The order of the low levels of LiHeH₂⁵⁺ (line, R = 1.25 bohr)

Two electrons move in the continuum around fixed nuclei: He, Li, H(1) and H(2) lie on a line in that order, with spacing R, where R = 1.25. In atomic units Ĥ = h₁ + h₂ + 1/r₁₂, with h = −∇²/2 − 2/r_He − 3/r_Li − 1/r_H(1) − 1/r_H(2). Energies omit the nuclear repulsion, 1/1.25 + 3/1.25 + 6/1.25 + 2/2.5 + 3/2.5 + 2/3.75 ≈ 10.533. The point group is C∞v, of whose rotations about the z axis only multiples of 45° are used to sort the states. Levels are numbered 1¹Σ⁺, 2¹Σ⁺, … in each sector. How much of their order can be proved?

Bounds are rounded outwards (lower ones down, upper ones up). Gaps come from the printed numbers.

The states of h below −1.12 are counted by the eigenvalues above 1 of its Birman–Schwinger kernel. Expanding that in 2024 Sturmians, with a bound on the rest, shows that eigenvalue number 32 is at most 0.975, so there are only 31: 11×σ + 6×π + 3×δ + φ. Gaussian orbitals |i⟩ approximate those, and 6×σ + 3×π + δ more allow for correlation. Bounds on their residuals prove h ≥ Σ eᵢ|i⟩⟨i| − 1.12(1 − P), where P projects on all 45. These are the main ones used below, with their radius about the centre of charge, their mean inverse distance from each kind of centre (which shows where they sit) and their e:

orbital | √⟨r²⟩ | ⟨1/r_He⟩ | ⟨1/r_Li⟩ | ⟨1/r_H(1)⟩ | ⟨1/r_H(2)⟩ | e
1σ | 0.633 | 0.86 | 2.95 | 0.79 | 0.39 | −7.336
2σ | 1.46 | 2.03 | 1.00 | 0.54 | 0.31 | −4.819
3σ | 1.51 | 0.54 | 0.92 | 1.42 | 0.76 | −3.772
1π | 1.39 | 0.69 | 0.95 | 0.62 | 0.37 | −3.335
4σ | 2.0 | 0.55 | 0.72 | 0.60 | 0.62 | −2.646
5σ | 2.2 | 0.60 | 0.66 | 0.73 | 0.81 | −2.456
2π | 2.0 | 0.59 | 0.59 | 0.60 | 0.43 | −2.340
6σ | 2.8 | 0.70 | 0.55 | 0.37 | 0.35 | −2.066

Without repulsion a configuration has its bare energy, the sum of its e. A state with an electron outside P is only known to lie above −7.336 − 1.12 = −8.456, a ceiling on every bound from these orbitals. Bazley's projection restores part of the repulsion: by Cauchy–Schwarz, 1/r₁₂ is at least the operator that is (Q r₁₂ Q)⁻¹ on a set Q of configurations and 0 elsewhere, so that replacement lowers every level. Here Q holds all 2025 products, and the true Ĥ in the same space gives upper bounds (40 s). Each gap is relative to the level's distance below the one-electron ion at −7.332.

level | leading configuration (uncertified) | its bare energy | lower | upper | gap
1¹Σ⁺ | (1σ)² 96% | −7.336 − 7.336 = −14.672 | −13.111 | −12.982 | 2.3%
1³Σ⁺ | 1σ 2σ 99% | −7.336 − 4.819 = −12.155 | −11.381 | −11.365 | 0.40%
2¹Σ⁺ | 1σ 2σ 95% | −7.336 − 4.819 = −12.155 | −11.195 | −11.143 | 1.4%
2³Σ⁺ | 1σ 3σ 97% | −7.336 − 3.772 = −11.108 | −10.446 | −10.432 | 0.45%
3¹Σ⁺ | 1σ 3σ 91% | −7.336 − 3.772 = −11.108 | −10.347 | −10.302 | 1.5%
1³Π | 1σ 1π 97% | −7.336 − 3.335 = −10.671 | −9.900 | −9.884 | 0.63%
1¹Π | 1σ 1π 94% | −7.336 − 3.335 = −10.671 | −9.807 | −9.774 | 1.4%
3³Σ⁺ | 1σ 4σ 91% | −7.336 − 2.646 = −9.982 | −9.426 | −9.411 | 0.72%
4¹Σ⁺ | 1σ 4σ 89% | −7.336 − 2.646 = −9.982 | −9.373 | −9.337 | 1.8%
4³Σ⁺ | 1σ 5σ 88% | −7.336 − 2.456 = −9.792 | −9.230 | −9.213 | 0.90%
5¹Σ⁺ | 1σ 5σ 87% | −7.336 − 2.456 = −9.792 | −9.201 | −9.174 | 1.5%
2³Π | 1σ 2π 96% | −7.336 − 2.340 = −9.676 | −9.136 | −9.122 | 0.78%
2¹Π | 1σ 2π 96% | −7.336 − 2.340 = −9.676 | −9.132 | −9.116 | 0.90%
5³Σ⁺ | 1σ 6σ 95% | −7.336 − 2.066 = −9.402 | −8.956 | −8.941 | 0.93%

The same calculation puts every other level at −8.923 or above, so exactly 5·1 + 2·2 + 5·3 + 2·6 = 36 states lie lower, counting each level's spin and spatial degeneracy. The proved order is 1¹Σ⁺ < 1³Σ⁺ < 2¹Σ⁺ < 2³Σ⁺ < 3¹Σ⁺ < 1³Π < 1¹Π < 3³Σ⁺ < 4¹Σ⁺ < 4³Σ⁺ < 5¹Σ⁺ < {2³Π, 2¹Π} < 5³Σ⁺, with overlapping enclosures in braces.

Separate Temple–Lehmann bounds with correlated Gaussians narrow 1¹Σ⁺ to [−12.9912782, −12.9912387], 1³Σ⁺ to [−11.366135, −11.365981] and 1³Π to [−9.887087, −9.886460].

Where one configuration makes up at least half of both a triplet and a singlet of the same symmetry, the best of these enclosures test Hund's rule. The means are those of the pure configuration in each spin:

configuration | levels | ⟨r₁₂⟩ | ⟨1/r₁₂⟩ | singlet − triplet | lower level
1σ 2σ | 1³Σ⁺, 2¹Σ⁺ | 1.42, 1.24 | 0.803, 1.05 | [0.170981, 0.223135] | triplet
1σ 3σ | 2³Σ⁺, 3¹Σ⁺ | 1.65, 1.60 | 0.702, 0.869 | [0.085, 0.144] | triplet
1σ 1π | 1³Π, 1¹Π | 1.43, 1.31 | 0.824, 0.994 | [0.079460, 0.113087] | triplet
1σ 4σ | 3³Σ⁺, 4¹Σ⁺ | 1.96, 1.94 | 0.602, 0.682 | [0.038, 0.089] | triplet
1σ 5σ | 4³Σ⁺, 5¹Σ⁺ | 2.18, 2.15 | 0.590, 0.670 | [0.012, 0.056] | triplet
1σ 2π | 2³Π, 2¹Π | 1.99, 1.98 | 0.582, 0.597 | [−0.010, 0.020] | undecided